Zero-point isotope shift between ²³Na³²S and ²³Na³⁴S

The ²Π state of ²³Na³²S, not rotating and with electron spin ignored, is modelled in cm⁻¹ on the whole line by

H = −1.52524 d²/dx² + V, V = 17950y² − 1400y³ + 2700y⁴ − 400y⁵, y = 1 − e⁻ˣ < 1.

Here x = 1.1(r − 2.487) for a bond length r in Å, and the reduced mass 13.3735 u gives the kinetic coefficient K = 1.52524. V was fitted to CCSD(T)/def2-TZVPP energies from 2.19 to 2.99 Å (rms error 3 cm⁻¹ about its unrounded minimum) and made to keep a single well outside that range; the rounded numbers define H.

For ²³Na³⁴S (reduced mass 13.7104 u) V is the same and K = 1.48776. With E(K) the lowest eigenvalue, bound Δ = E(1.52524) − E(1.48776), and the rms spread of r in ²³Na³²S. All claims are about this model, not about experiment.

Bounds, including derived ones and any figure marked "at least", are rounded outwards (lower ones down, upper ones up). Percentages of Δ come from the printed bounds, and ⟨V⟩ is the printed upper bound less the kinetic energy.

Sturm's theorem gives V ≥ 17760y², a Morse curve, so at each K used below

E(K) ≥ √(17760K) − K/4.

This is 164.20 for ²³Na³²S and 162.17 for ²³Na³⁴S. The state exp(−px − be⁻ˣ) has kinetic energy Kp/2. For ²³Na³²S, p = 108.14 and b = 108.7 give 82.46973 and ⟨V⟩ ≈ 82.74841, so E ≤ 165.21814, with energy variance 1.432. For ²³Na³⁴S, p = 109.44 and b = 110 give 81.41023 and ⟨V⟩ ≈ 81.76836, so E ≤ 163.17859, with energy variance 1.425. From V ≥ 17800(y − 0.0003)² − 1, the next levels are at least 489.7 and 483.7. Temple's inequality subtracts 1.432/324.48 and 1.425/320.52, leaving the lower bounds 165.21372 and 163.17414.

Subtracting gives 1.0 ≤ Δ ≤ 3.1 with the Morse bound. But H is linear in K, so E(K) is concave, and the slope Δ/0.03748 lies between those of chords reaching a distance h further out on either side, to fictitious masses. Errors in E are then multiplied by 0.03748/h, while curvature costs more as h grows. With h = 0.2, the Morse formula gives E(1.72524) ≥ 174.61 and E(1.28776) ≥ 150.9, so

(174.61 − 165.21814)/0.2 ≤ Δ/0.03748 ≤ (163.17859 − 150.9)/0.2, or 1.76 ≤ Δ ≤ 2.31.

The table repeats this with three grades of bound on E, each also calculated at the fictitious masses. The last multiplies the trial state by a sextic in y (4 ms per mass), which gives [165.2168158, 165.2168159] and [163.1772580, 163.1772581] for the two real ones.

Δ from | Morse | Temple | Temple, 7 functions
subtraction | [1.0, 3.1] | [2.0351, 2.0440] | [2.0395577, 2.0395579]
h = 0.7 | [1.76, 2.42] | [1.83, 2.38] | [1.83, 2.38]
h = 0.2 | [1.76, 2.31] | [1.96, 2.13] | [1.96, 2.13]
h = 0.06 | [1.3, 2.7] | [2.004, 2.077] | [2.007, 2.074]
h = 0.01 | [−1.9, 5.9] | [2.007, 2.072] | [2.023, 2.056]
h = 0.003 | [−11, 15] | [1.97, 2.11] | [2.025, 2.054]

With the Morse bound, chords at h = 0.2 narrow the width from 103% of Δ to 27%. With Temple's, subtraction (0.44% of Δ) beats the best chords (3.2%, at h = 0.01). With 7 functions, subtraction (9.8×10⁻⁶% of Δ) beats the best chords (1.4%, at h = 0.003). The table's best ends give 2.0395577 ≤ Δ ≤ 2.0395579 cm⁻¹. The harmonic rule √17950·(√1.52524 − √1.48776) = 2.04562 is too high by at least 0.0060; less the Morse term 0.03748/4 it is 2.03625, too low by at least 0.0033.

The slope dE/dK is ⟨−d²/dx²⟩. Chords to K = 1.52524 ± 0.002, with 11 functions, put it between 54.062 and 54.098, so Heisenberg's inequality gives Var x ≥ 1/(4·54.098). In the other direction, the sum rule Σₙ(Eₙ − E₀)|x₀ₙ|² = 1.52524 gives Var x ≤ 1.52524/(E₁ − E₀). From V ≥ 17800(y − 0.0005)² − 1, E₂ ≥ 812, and Lehmann's method with 10 functions proves E₁ − E₀ ≥ 328.167. Dividing by the scale 1.1 Å⁻¹, the rms spread of r in ²³Na³²S lies in [6.179, 6.198] pm. A grid solution has 6.189 pm, with 0.54% of the sum rule beyond n = 1 (both uncertified). The harmonic value 6.17178 pm is too low by at least 0.0072 pm.

Gaps and ratios use the printed bounds unless stated. Intermediate decimals and uncertified values are each rounded from full precision.